Weighted cluster bounds for the ionic Hubbard model on the rectangular lattice at n = 5/3

Spin-½ electrons move on an infinite two-dimensional lattice with sites A and B in each cell. Each cell's bonds, with the far end's cell offset in brackets, are of two types:
  α (chains): A–B, B–A(1,1), with t = 1
  β (between chains): B–A(1,0), B–A(0,1), with t = 0.7
Each site has four bonds.

  H = −Σ_bonds t T_ij + Σ_sites [U d_i + ε n_i],

with T_ij = Σ_σ (c†_iσ c_jσ + h.c.), n_i = n_i↑ + n_i↓ and d_i = n_i↑ n_i↓. Here U = 8; ε = 1 on A; ε = −1 on B. There are n = 5/3 electrons per site, or 10/3 per cell, and e is the ground-state energy per site. How well do clusters of 2 to 8 sites, and stars, bound e from below?

Bounds are rounded outwards (lower ones down, upper ones up), and levels are rounded down unless marked “about”. Unless stated otherwise, gaps and percentages come from the printed numbers.

Single bonds. Sharing each site's terms equally among its bonds writes H − μ Σ n_i, with μ = 11, as a sum of two-site operators h.
  α, 2 per cell (1 = A, 2 = B): h = −T_12 + 2(d_1 + d_2) − 2.5 n_1 − 3 n_2. Its covalent and two ionic singlets form [[−5.5, −√2, −√2], [−√2, −3, 0], [−√2, 0, −4]]. With N = 0 to 4 electrons the lowest levels are 0, −2.75 − 0.25√17 ≥ −3.7808, −6.7576, −6.25 − 0.25√17 ≥ −7.2808 and −7.
  β, 2 per cell (1 = B, 2 = A): h = −0.7 T_12 + 2(d_1 + d_2) − 3 n_1 − 2.5 n_2. Its covalent and two ionic singlets form [[−5.5, −0.7√2, −0.7√2], [−0.7√2, −4, 0], [−0.7√2, 0, −3]]. The levels are 0, −2.75 − 0.05√221 ≥ −3.4934, −6.2400, −6.25 − 0.05√221 ≥ −6.9934 and −7.
A cell has ⟨Σ n_i⟩ = 10/3, so e ≥ [2 × (−7.2808) + 2 × (−7) + 11 × 10/3]/2 ≥ 4.0525.

Stars. Give each site its own terms, with μ = 9.2, and half of each of its bonds. Its neighbours then enter through a single orbital 2, with hopping ½√(Σt²).
  A: Σt² = 2 × 1² + 2 × 0.7², so h = −√0.745 T_12 + 8 d_1 − 8.2 n_1, with lowest levels 0, −8.2899, −9.5985, −8.3 − 0.05√302 ≥ −9.1690 and −8.4 for N = 0 to 4.
  B: Σt² = 2 × 1² + 2 × 0.7², so h = −√0.745 T_12 + 8 d_1 − 10.2 n_1, with lowest levels 0, −10.2726, −12.9628, −11.3 − 0.05√782 ≥ −12.6983 and −12.4 for N = 0 to 4.
So e ≥ [−9.5985 − 12.9628 + 9.2 × 10/3]/2 ≥ 4.0526.

Upper bounds come from trial states. Uncorrelated sites, filled at random so as to minimize just the on-site terms, have energy 5. A Hartree–Fock state in a doubled cell (local spins up to 0.23, hardly any net spin) gives e ≤ 4.5756. Separate strips holding 7/8 of the bonds, in matrix-product states of bond dimension 120, give e ≤ 4.5394. A gap is the distance from a lower bound to 4.5394, relative to the energy 5 − 4.5394 = 0.4606 gained over the uncorrelated sites.

Anderson's clusters. Averaging a ground state over the lattice's symmetries keeps its energy and gives equivalent terms equal means. So if a cluster operator h has the same total coefficient, for each type of term, as one cell of H − μ Σ n_i, then 2e − (10/3)μ = ⟨h⟩, which is at least the lowest level λ of h over all sectors of particle number and Sᶻ. Each bound has its own best μ, and a cluster's means refer to a mixture of the lowest states of h with the right density. The table gives the lower bound on e when each total is shared equally, and when the shares are optimized. Sites are named by position, so B10 is site B of cell (1,0).
row | sites | shape | bonds | largest sector | equal weights | optimized | gap | seconds
(a) | A00 B00 A01 | path | 1α 1β | 9 | 4.1684 | 4.1837 | 77% | <0.1
(b) | B00 A01 B01 A11 | 4-ring | 2α 2β | 36 | 4.2402 | 4.2402 | 65% | <0.1
(c) | A00 B00 A01 A11 | star | 2α 1β | 36 | 4.2459 | 4.2534 | 62% | <0.1
(d) | A00 B00 A01 B01 A11 | 4-ring, one dangling site | 3α 2β | 100 | 4.2289 | 4.2610 | 60% | 0.1
(e) | A00 B00 A01 A10 A11 | star | 2α 2β | 100 | 4.2563 | 4.2639 | 60% | 0.1
(f) | B00 A01 B01 A11 B11 A12 | two 4-rings | 4α 3β | 400 | 4.2361 | 4.2622 | 60% | 0.3
(g) | A00 B00 A01 B01 A10 A11 | 4-ring, two dangling sites | 3α 3β | 400 | 4.2350 | 4.2938 | 53% | 0.5
(h) | A00 B00 A01 B01 A11 B11 A12 | two 4-rings, one dangling site | 5α 3β | 1225 | 4.2852 | 4.3105 | 50% | 1
(i) | A00 B00 A01 B01 A10 B10 A11 | two 4-rings, one dangling site | 4α 4β | 1225 | 4.2849 | 4.3348 | 44% | 1
(j) | B00 A01 B01 A11 B11 A12 B12 A22 | three 4-rings | 6α 4β | 4900 | 4.3125 | 4.3283 | 46% | 7
(k) | A00 B00 A01 B01 A10 B10 A11 B11 | two 4-rings, two dangling sites | 5α 4β | 4900 | 4.2866 | 4.3728 | 36% | 8
With equal weights (d), (f) and (g) each lose to some smaller cluster. Optimized, (i) with 7 sites beats every equal-weight row. At equal size, optimized (c) beats (b), (e) beats (d), (g) beats (f) and (k) beats (j) despite having fewer bonds.

Number the sites as listed, from 1. Row (a) has bonds α 12, β 23. Its optimized weights, at μ = 10.18, round to
  h = −2 T_12 − 1.4 T_23 + 3.96 d_1 + 4.04 d_3 + 8 d_2 − 4.8 n_1 − 4.38 n_3 − 11.18 n_2.
With 0, 1, 2, … electrons the lowest levels are about 0.00, −11.99, −19.28, −23.43, −25.567, −25.566, −24.72. The proved minimum gives e ≥ [−25.5666 + 10.18 × 10/3]/2 ≥ 4.1833. A separate certificate, not shown, has less rounded coefficients, and its own minimum over all particle numbers gives 4.1837.

Row (e) has bonds α 12 25, β 23 24. Its optimized weights, at μ = 10.83, round to
  h = −2(T_12 + T_25)/2 − 1.4(T_23 + T_24)/2 + 4.6(d_1 + d_5)/2 + 3.4(d_3 + d_4)/2 + 8 d_2 − 5.68(n_1 + n_5)/2 − 4.15(n_3 + n_4)/2 − 11.83 n_2.
The levels are about 0.00, −12.14, −17.76, −20.48, −22.81, −24.84, −26.44, −27.07, −27.572, −27.573, −27.32. The proved minimum gives e ≥ [−27.5730 + 10.83 × 10/3]/2 = 4.2635. A separate certificate with less rounded coefficients gives 4.2639.

Row (g) has bonds α 12 26 34, β 23 25 46. Its optimized weights, at μ = 9.48, round to
  h = −0.77 T_12 − T_26 − 0.23 T_34 − 0.56 T_23 − 0.58 T_25 − 0.26 T_46 + 1.79 d_1 + 1.91 d_3 + 1.34 d_5 + 2.96 d_6 + 7.11 d_2 + 0.89 d_4 − 1.87 n_1 − 1.99 n_3 − 1.32 n_5 − 3.3 n_6 − 9.45 n_2 − 1.03 n_4.
The levels are about 0.00, −9.76, −14.38, −16.87, −18.81, −20.30, −21.53, −22.46, −22.90, −23.010, −23.013, −22.59, −21.92. The proved minimum gives e ≥ [−23.0127 + 9.48 × 10/3]/2 ≥ 4.2936. A separate certificate with less rounded coefficients gives 4.2938.

Row (i) has bonds α 12 27 34 56, β 23 25 47 67. In its certificate, at μ = 9.51, h is the sum over rows of the coefficient times the average of the operators.
operators | equal share | mean at equal shares (uncertified) | optimized coefficient, rounded
T_ij on α bonds, total −2:
  T_12 | 1/4 | 0.59 | −0.78
  T_27 | 1/4 | 0.79 | −1.03
  T_34, T_56 | 1/2 | 0.56 | −0.19
T_ij on β bonds, total −1.4:
  T_23, T_25 | 1/2 | 0.61 | −0.9
  T_47, T_67 | 1/2 | 0.49 | −0.5
d_i on A, total 8:
  d_1 | 1/4 | 0.75 | 1.86
  d_3, d_5 | 1/2 | 0.53 | 2.5
  d_7 | 1/4 | 0.52 | 3.64
d_i on B, total 8:
  d_2 | 1/3 | 0.65 | 6.8
  d_4, d_6 | 2/3 | 0.82 | 1.2
n_i on A, total −8.51:
  n_1 | 1/4 | 1.75 | −1.94
  n_3, n_5 | 1/2 | 1.53 | −2.51
  n_7 | 1/4 | 1.50 | −4.06
n_i on B, total −10.51:
  n_2 | 1/3 | 1.63 | −9.14
  n_4, n_6 | 2/3 | 1.82 | −1.37
The levels are about 0.00, −9.47, −14.50, −17.15, −18.73, −19.97, −21.12, −21.90, −22.53, −22.86, −22.97, −23.030, −23.030, −22.65, −22.04. The proved minimum gives e ≥ [−23.0305 + 9.51 × 10/3]/2 ≥ 4.3347. A separate certificate with less rounded coefficients gives 4.3348. Equal weights let ⟨n_1⟩ exceed ⟨n_7⟩ by 0.25, and the optimum brings both to about 1.58.

Reweighting (i) gains 0.0499, or 20% of its gap at equal weights. By the unrounded bounds of separate runs, reweighting only n_i gives 69% of that gain, only d_i gives 65% and only T_ij gives 41%. Reweighting all but n_i gives 72%, all but d_i gives 81% and all but T_ij gives 78%.

The gap 0.2046 of (i) splits among the terms of H by the difference of their uncertified means:
term | coefficient per site | mean in the bound | in the best trial state | part of the gap
T_ij on α bonds | −1 | 0.60930 | 0.45529 | 0.154
T_ij on β bonds | −0.7 | 0.50058 | 0.32764 | 0.121
d_i on A | 4 | 0.58954 | 0.53435 | −0.221
d_i on B | 4 | 0.75510 | 0.80582 | 0.203
n_i on A | 0.5 | 1.58268 | 1.52996 | −0.026
n_i on B | −0.5 | 1.75065 | 1.80338 | −0.026

Result: 4.3728 ≤ e ≤ 4.5394, a gap of 36%. The lower bound comes from row (k), by a separate certificate that is not shown. The best mean-field energy found, 4.5756, is too high by 0.0362 to 0.2028.